Ground-state energy of a 1:2 mixture of vortices with Z = 1 and 5 in 2 dimensions

Classical vortices of the species P and Q, with charges Z = 1 and 5, fill a plane in the proportions 1:2. The pair energy is −Z_i Z_j ln r. A rigid background of charge density −1 neutralizes them, so a formula unit takes the area 11. Bound E₀, the infimum of the energy per formula unit PQ₂ over all periodic arrangements, with any cell.

Bounds are rounded outwards (lower ones down, upper ones up). Gaps and other differences come from the printed bounds.

Spread each charge over a disc of radius a. That can only lower the repulsions, and the smeared system's field energy is nonnegative. Undoing the self-energy and the change in the background's attraction leaves (Z²/2)(ln a − 1/4) − πZa²/4 per particle (Onsager, Lieb and Narnhofer). With one radius for all, the best area is ΣZ²/ΣZ = 51/11, so a = 1.215 and E₀ ≥ −14.163 (bounds use the unrounded a). It's better to let each cover just the background that it neutralizes, which gives Z²(½ ln a − 3/8):
species | a | bound per particle | number
P | 0.56419 | −0.661183 | 1
Q | 1.2616 | −6.470575 | 2
The sum is E₀ ≥ −13.6024.

Neutral crystals can coexist as thick slabs, and their energies add. The table gives Ewald energies per particle. It has the pure crystals and the best compounds tried (overall or for this composition), whose free parameters are tuned within a range.
formula | structure type | if unmixed | change | value, at most
P | triangular | – | – | −0.6605587
Q | triangular | – | – | −6.4549809
PQ | checkerboard | −3.5577698 | −0.0039 | −3.5616797
PQ₂ | double rows (b/a = 3.73) | −4.5235068 | −0.0023 | −4.5257826
PQ₂ | snub square | −4.5235068 | −0.0014 | −4.5248906
PQ₂ | Lieb | −4.5235068 | 0.11 | −4.4142108
P₂Q | double rows (b/a = 2.43) | −2.5920328 | 0.0037 | −2.5883806
The lowest combination with the right composition is Q + PQ, with E ≤ −13.57834. Here PQ is p4mm with a = 2.449, P at (0, 0), Q at (1/2, 1/2). This state is 0.02406 above the better smearing bound. Overlaps account (from unrounded values) for 3.6% (P–Q) and 9.2% (Q–Q), and field energy for the rest.

More generally, replace each pair energy by a smooth h_ij(r) that is no larger. If the matrix of Fourier transforms ĥ_ij(k) is positive semidefinite, the sum of h over all pairs and self-pairs is a sum of squares over k, so keeping k = 0 alone gives E₀ ≥ [Σ n_i n_j ∫(h_ij − v_ij)/11 − Σ n_i h_ii(0)]/2, where n = 1, 2 and v_ij is the true pair energy. A semidefinite program takes h_ij as a Gaussian-smoothed pair energy plus a polynomial in r² times a Gaussian, and interval arithmetic verifies it. Its dual is the relaxed optimum, a set of neighbour shells (uncertified, and counted only above 0.02 neighbours) that no crystal need have. The uniform discs aren't among these functions, which is why a low degree can do worse. The table has the nearest shell of each kind of pair. Gaps are relative to ΣZ² = 51, the coupling of a formula unit.
method | P around P | Q around P | Q around Q | lower bound | gap | seconds (per Gaussian width)
one radius | – | – | – | −14.163 | 1.1% | –
own radii | – | – | – | −13.6024 | 0.047% | –
degree 3 | 4.02 at 1.17 | 2.51 at 1.80 | 6.54 at 2.49 | −13.6772 | 0.19% | 0.8
degree 7 | 0.5 at 1.07 | 3.81 at 1.75 | 5.2 at 2.43 | −13.5893 | 0.021% | 0.8
degree 15 | 0.38 at 1.05 | 3.8 at 1.74 | 5.15 at 2.43 | −13.58456 | 0.012% | 1.9
degree 25 | 0.37 at 1.05 | 3.8 at 1.74 | 5.15 at 2.43 | −13.58448 | 0.012% | 3.6
So −13.58448 ≤ E₀ ≤ −13.57834. For comparison, Q has 6 Q around Q at 2.40; PQ has 4 P around P at 2.45, 4 Q around P at 1.73 and 4 Q around Q at 2.45.

Do the species mix? For one species with Z = 1 at density 1, the same method proves an energy ε of at least −0.6605588 per particle. By scaling, a fully separated state, whatever its crystals, has E ≥ Σ n Z²(ε + ¼ ln Z) ≥ −13.57053, and the pure crystals above give E ≤ −13.57052. The combination above is lower, so mixing saves between 0.00781 and 0.01396 per formula unit.